The N1–C2 π bond order in [NH₂CHCHCHOH]⁺ from energy bounds alone

C₃H₆NO⁺ is the planar all-trans zigzag NH₂–CH–CH–CH–OH, numbered 1 to 5 in that order. Its chain bonds lie in the yz plane at ±30° to +y, with the even atoms towards +z, and all its angles are 120°, with the zigzag continued by the H on O5. It has N1–C2 = 1.32, C2–C3 = 1.41, C3–C4 = 1.38, C4–O5 = 1.30, N–H = 1.01, C–H = 1.09 and O–H = 0.97 Å. Ĥ is the Coulomb Hamiltonian of 6 π electrons (32 more are frozen) in 5 orbitals: π₁² π₂² π₃² of Hartree–Fock (RHF) in cc-pVDZ, and the 2 virtual π combinations closest to the STO-3G space. Its rounded integrals define a finite-basis problem, not the continuum one. Energies are in mEh, with totals counted from E(RHF) = −246.193 Eh. The Fock levels are π₁ −788 (69% on O5), π₂ −722 (59% on N1), π₃ −540 (50% on C3), π₄ −46 (40% on C2) and π₅ 155 (39% on C3). Percentages are uncertified weights of orbitals on atoms and, below, of vectors in excitations i → a of the RHF determinant (only the largest are listed).

ψ is the lowest of 50 ¹A′ states (in Cs), and A is the N1–C2 π bond order, ½(u†v + v†u) summed over spin, for their atomic p_x orbitals u and v. Operators are projected on these states. Atomic orbitals are the valence STO-3G functions, projected on the active orbitals and Löwdin-orthogonalized. Enclose ⟨A⟩ in ψ from the concavity of the lowest energy of Ĥ + λA, using a sharp floor under the second level and these trial states, found anew at each λ in fixed orbitals: Ritz vectors in the Hartree–Fock determinant's Krylov spaces. Bounds are rounded outwards. Widths are taken from the printed bounds; other table entries, intermediate steps and diagnostics use unrounded values.

As exceptions, the worked example's bounds on ⟨A⟩, its δ, each λ* and ratios quoted in the text come from the printed numbers. The Ritz bound U is rounded up, and Temple's L down.

Shell by shell, RHF gives 2×0.0176 (π₁) + 2×0.4092 (π₂) − 2×0.0756 (π₃) ≈ 0.702. A's spectrum lies between A₋ = −1 and A₊ = 1. With ψ as a trial state, the lowest ¹A′ level of Ĥ + λ(A − 0.7) obeys E₀(λ) ≤ E₀(0) + λ(⟨A⟩ − 0.7). So ⟨A⟩ is enclosed by a Ritz bound U ≥ E₀(0) and Temple's L = E − σ²/(β − E) ≤ E₀(±λ), where E and σ are a trial state's mean energy and spread. β is the second level (at λ = 0, 87% π₃ → π₄) rounded down, and is proved by an untimed Cholesky factorization after lifting the lowest state. λ is in mEh.

Krylov 4 (4 functions) has U = −30.06. At λ = 50, L = −30.389 − 15.551²/(210 + 30.389) ≈ −31.40, so ⟨A⟩ ≥ 0.7 + (−31.40 + 30.06)/50 ≈ 0.673. At λ = −50, L = −31.407 − 22.478²/(233 + 31.407) ≈ −33.32, so ⟨A⟩ ≤ 0.7 + (−30.06 + 33.32)/50 ≈ 0.766.
λ | E | σ | β | L | ⟨A⟩
−200 | −43.38 | 32.0 | 251 | −46.87 | ≤ 0.785
−100 | −34.21 | 25.9 | 241 | −36.64 | ≤ 0.766
−50 | −31.41 | 22.5 | 233 | −33.32 | ≤ 0.766
−20 | −30.41 | 20.2 | 227 | −31.99 | ≤ 0.797
−10 | −30.20 | 19.4 | 225 | −31.68 | ≤ 0.862
0 | −30.06 | 18.6 | 223 | −31.43 | –
10 | −29.99 | 17.8 | 221 | −31.25 | ≥ 0.581
20 | −29.98 | 17.1 | 218 | −31.16 | ≥ 0.645
50 | −30.39 | 15.6 | 210 | −31.40 | ≥ 0.673
100 | −32.60 | 16.6 | 191 | −33.84 | ≥ 0.662
200 | −44.16 | 34.3 | 125 | −51.11 | ≥ 0.594

Summed over excited states, the uncertified curvature −E₀″(0) is χ = 2×0.212²/254 (87% π₃ → π₄) + 2×0.170²/421 (48% π₃ → π₅) + 2×0.0745²/532 (51% π₂ → π₅) + 2×0.241²/1036 (43% π₂² → π₄²) + … ≈ 0.000687. If the uncertainty δ = U − L(0) = 1.37 and χ stayed constant, ±λ would give a width of 2δ/λ + χλ, which is least, 0.087, at λ* = √(2.74/0.000687) ≈ 63. Of the actual 0.093, rounding aside, about 43% comes from the errors of L, 38% from curvature and the rest from the error of U. Upper bounds E cannot replace L: doing so at λ = ±5 would claim [0.7092, 0.7125], and miss the true 0.7145.

For each trial space, trying round λ in a range set by λ*, the excitation gap and A's spread, and with the width in units of 0.0122, the distance from RHF's 0.7023 to the uncertified true 0.7145:
trial | dimension | ms each | δ | λ* | best λ tried | lower | upper | width
RHF | 1 | <0.1 | 130 | 620 | 200, −500 | −0.8 | A₊ | 150
Krylov 2 | 2 | 0.2 | 10 | 170 | 100, −200 | 0.54 | 0.85 | 25
Krylov 4 | 4 | 0.3 | 1.4 | 63 | ±50 | 0.673 | 0.766 | 7.6
Krylov 6 | 6 | 0.4 | 0.10 | 17 | ±20 | 0.703 | 0.728 | 2.0
Krylov 8 | 8 | 0.5 | 0.011 | 5.7 | ±5 | 0.7107 | 0.7185 | 0.64
Krylov 12 | 12 | 0.6 | 4.7×10⁻⁵ | 0.37 | ±0.5 | 0.71427 | 0.71481 | 0.044

From Krylov 4 to Krylov 12, δ shrinks 30000-fold and the width 170-fold. The RHF value, 0.7023497, is first excluded by Krylov 6, and Krylov 12 proves that correlation in this space raises ⟨A⟩ by 0.01192 to 0.01247. Of the uncertified shift, 0.0122, changes of occupation (chiefly π₁ −0.010, π₂ −0.025, π₃ −0.035, π₄ +0.043 and π₅ +0.028) supply −0.0211. The other 0.0333 is off-diagonal, A_pq times the density matrix, with its largest terms from π₃–π₄ (2×0.175×0.0509 ≈ 0.018), π₂–π₄ (2×0.141×0.0478 ≈ 0.013) and π₂–π₅ (2×0.139×0.0203 ≈ 0.0056).

Varying C3–C4, with new orbitals but λ kept near its best value above, Krylov 12 gives:
C3–C4 | RHF value | β − U | δ | λ | lower | upper
1.20 Å | 0.744 | 288 | 2.2×10⁻⁵ | ±0.2 | 0.75383 | 0.75418
1.38 Å | 0.702 | 254 | 4.7×10⁻⁵ | ±0.5 | 0.71427 | 0.71481
1.50 Å | 0.674 | 230 | 6.7×10⁻⁵ | ±0.5 | 0.68467 | 0.68533
1.70 Å | 0.629 | 203 | 7.4×10⁻⁵ | ±0.5 | 0.62856 | 0.62930

So ⟨A⟩ falls at each step from 1.20 Å to 1.70 Å.